The magnetization curve of the spin-1 Heisenberg chain with single-ion anisotropy

Each site n ∈ ℤ has a spin Sₙ of length 1 (ħ = 1), and

H = H₀ − h Sᶻ_total, with H₀ = Σₙ [−Sₙ·Sₙ₊₁ + (Sᶻₙ)²].

Bound M, the ground state's Sᶻ per site, for h ≥ 0.

Bounds on energies, M and h are rounded outwards (lower ones down, upper ones up). Widths come from the printed bounds.

Let e(h) be the ground-state energy per site. At h = 0.7, the translates of

K = −0.5 S₁·S₂ − 0.5 S₂·S₃ + 0.23 (Sᶻ₁)² + 0.54 (Sᶻ₂)² + 0.23 (Sᶻ₃)² − 0.16 Sᶻ₁ − 0.38 Sᶻ₂ − 0.16 Sᶻ₃

add up to H. The lowest sectors of K begin at −0.676 for total Sᶻ = 0 (7 states), −0.8010 for 1 (6), −0.8012 for 2 (3) and −0.7 for 3 (1). So e(0.7) ≥ −0.802.

Below, L ≤ e comes in the same way from clusters of up to seven spins, with optimized weights. These are separate certificates, which are not printed, and L(0.7) = −0.7842 improves on the bound from K. A matrix-product state with ⟨H₀⟩ ≤ ε and magnetization m (both rounded safely) gives e ≤ U = ε − hm, rounded up. Reversing all spins shows that M ≥ 0 for h > 0. A ground state at h is a trial state at h′, so (h′ − h)M ≤ U(h) − L(h′), and the best h′ on each side gives the last column. A cluster certificate proves M = 1 for h > 1.001.

h | ε | m | U | L | proved M
0 | −0.6018 | 0 | −0.6018 | −0.615 | within ±0.13
0.1 | −0.5988 | 0.0593 | −0.6047 | −0.616 | 0 to 0.19
0.2 | −0.5889 | 0.1248 | −0.6138 | −0.626 | 0 to 0.26
0.3 | −0.5709 | 0.1964 | −0.6298 | −0.641 | 0.06 to 0.32
0.4 | −0.5435 | 0.2745 | −0.6533 | −0.665 | 0.13 to 0.41
0.5 | −0.505 | 0.36 | −0.685 | −0.6938 | 0.22 to 0.50
0.6 | −0.4534 | 0.4538 | −0.7256 | −0.7351 | 0.31 to 0.59
0.7 | −0.386 | 0.5573 | −0.7761 | −0.7842 | 0.41 to 0.68
0.8 | −0.2991 | 0.673 | −0.8375 | −0.8432 | 0.53 to 0.78
0.9 | −0.1868 | 0.8049 | −0.9112 | −0.9148 | 0.68 to 0.89
1 | 0.00001 | 1 | −0.99999 | −1.00001 | 0.85 to 1
1.1 | 0 | 1 | −1.1 | −1.1 | 1

The trial magnetization rises at every step of this grid until it saturates.

At h = 0.5, the rows 0.3 and 0.7 give (−0.641 + 0.685)/0.2 ≤ M ≤ (−0.685 + 0.7842)/0.2. That interval depends on the cluster as follows.

cluster | L(0.3) | L(0.7) | M(0.5) | width, as a part of saturation | time
S₁S₂ | −0.733 | −0.85001 | 0 to 0.83 | 83% | 0.04 s
S₁S₂S₃ | −0.67 | −0.802 | 0.07 to 0.59 | 52% | 0.05 s
S₁…S₄ | −0.661 | −0.8 | 0.12 to 0.58 | 46% | 0.08 s
S₁…S₅ | −0.653 | −0.79 | 0.16 to 0.53 | 37% | 0.3 s
S₁…S₆ | −0.646 | −0.787 | 0.19 to 0.51 | 32% | 0.9 s
up to 7 spins | −0.641 | −0.7842 | 0.22 to 0.50 | 28% | 2 s

The rounded table can't prove an exactly flat plateau, but it limits how wide one can be. A state of magnetization M has ⟨H₀⟩ ≥ L + hM for every row of the first table. To be a ground state it must lie at or below every trial energy, which is possible only between the fields listed here for chosen values of M.

M | ⟨H₀⟩ ≥ | lowest h | highest h
0 | −0.615 | 0 | (−0.5889 + 0.615)/0.1248 ≤ 0.21
1/2 | −0.4342 | (−0.4342 + 0.505)/(0.5 − 0.36) ≥ 0.50 | (−0.2991 + 0.4342)/(0.673 − 0.5) ≤ 0.79